Gap of an XYZ ferromagnet at its factorizing field on the triangular lattice

Spins ½ sit on the triangular lattice (each site has 6 neighbours). H sums a term h over the bonds: P + (3/2)Q, where P projects on 3|↑↑⟩ − 5|↓↓⟩ and Q on the singlet. Bound the least nonzero level Δ in the limit of large tori.

All bounds are rounded outwards (lower ones down, upper ones up). The percentage width comes from the printed bounds.

In Pauli matrices, h = 5/8 − (81/136)XX′ − (21/136)YY′ − (1/8)ZZ′ − (2/17)(Z + Z′). The two uniform products of |↑⟩ ± (√15/5)|↓⟩ have zero energy, and overlap by 1/4 per site.

Upper bounds. Call one ground state's spin 0 and the orthogonal spin 1. Then h gives 01 the energy 81/68 and 11 the energy 2/17, with amplitude −21/68 for 01 ↔ 10 and −√15/17 for 01 ↔ 11. Waves of a few flips become orthogonal to both ground states on large tori. One flip spread evenly over all sites costs 6 × 15/17 = 90/17. The normalized uniform waves of one flip and two on bonds have the matrix [[90/17,−6√5/17], [−6√5/17,367/34]], whose lowest level gives Δ ≤ 5.19. Bloch waves of all configurations within 1, 2 moves of one flip (4, 21 per cell, 0.05 s) give 5.19, 5.18, and 97.6% of the best one's weight is on single flips. Allowing up to 5 moves gains nothing in the first 3 digits.

Lower bounds come from H² ≥ γH. In H², products of disjoint bonds are ≥ 0, and adjacent ones obey {h,h′} ≥ −c(h + h′), with c set by the worse parity sector of three spins:
on ↓↑↑, ↑↓↑, ↑↑↓, ↓↓↓: h + h′ = [[69,−51,0,−30], [−51,102,−51,0], [0,−51,69,−30], [−30,0,−30,100]]/68, {h,h′} = [[1836,−3519,3501,−3030], [−3519,5202,−3519,3060], [3501,−3519,1836,−3030], [−3030,3060,−3030,5000]]/4624, c = 0.3549 ≤ 0.355
Also h ≤ h² ≤ (3/2)h. So each bond is left with γ = 1 − 10 × 0.355 ≈ −2.6, which proves nothing.

Knabe's argument squares the star of bonds at each site, which counts each adjacent pair once and each h² twice. The star of 6 has gap ≥ 1.066. Then each bond is left with γ = 1.066 + 1.066 − 3/2, and Δ ≥ 0.632.
The triangles of bonds have gap 26/17. Square each instead, correct the count of h², and pay c for the adjacent pairs left over. Then each bond is left with γ = 2 × 26/17 − 3/2 − 6 × 0.355 ≈ −0.57, which proves nothing.

A semidefinite program instead splits H² − γH, sharing out its nearby products and each P and Q among clusters so that every cluster's operator is ≥ 0:
clusters added | shapes so far | unknown weights | Δ ≥ | seconds
three connected sites | 3 | 6 | 0.936 | 0.02
a site with its neighbours and all their mutual bonds | 4 | 19 | 4.85 | 0.2
all connected sets of 4 | 11 | 71 | 4.85 | 0.3
all connected sets of 5 | 33 | 377 | 5.06 | 1
Without the products of disjoint bonds, the last row would give 2.25.

So 5.06 ≤ Δ ≤ 5.18, a width of 2.3% of the upper bound.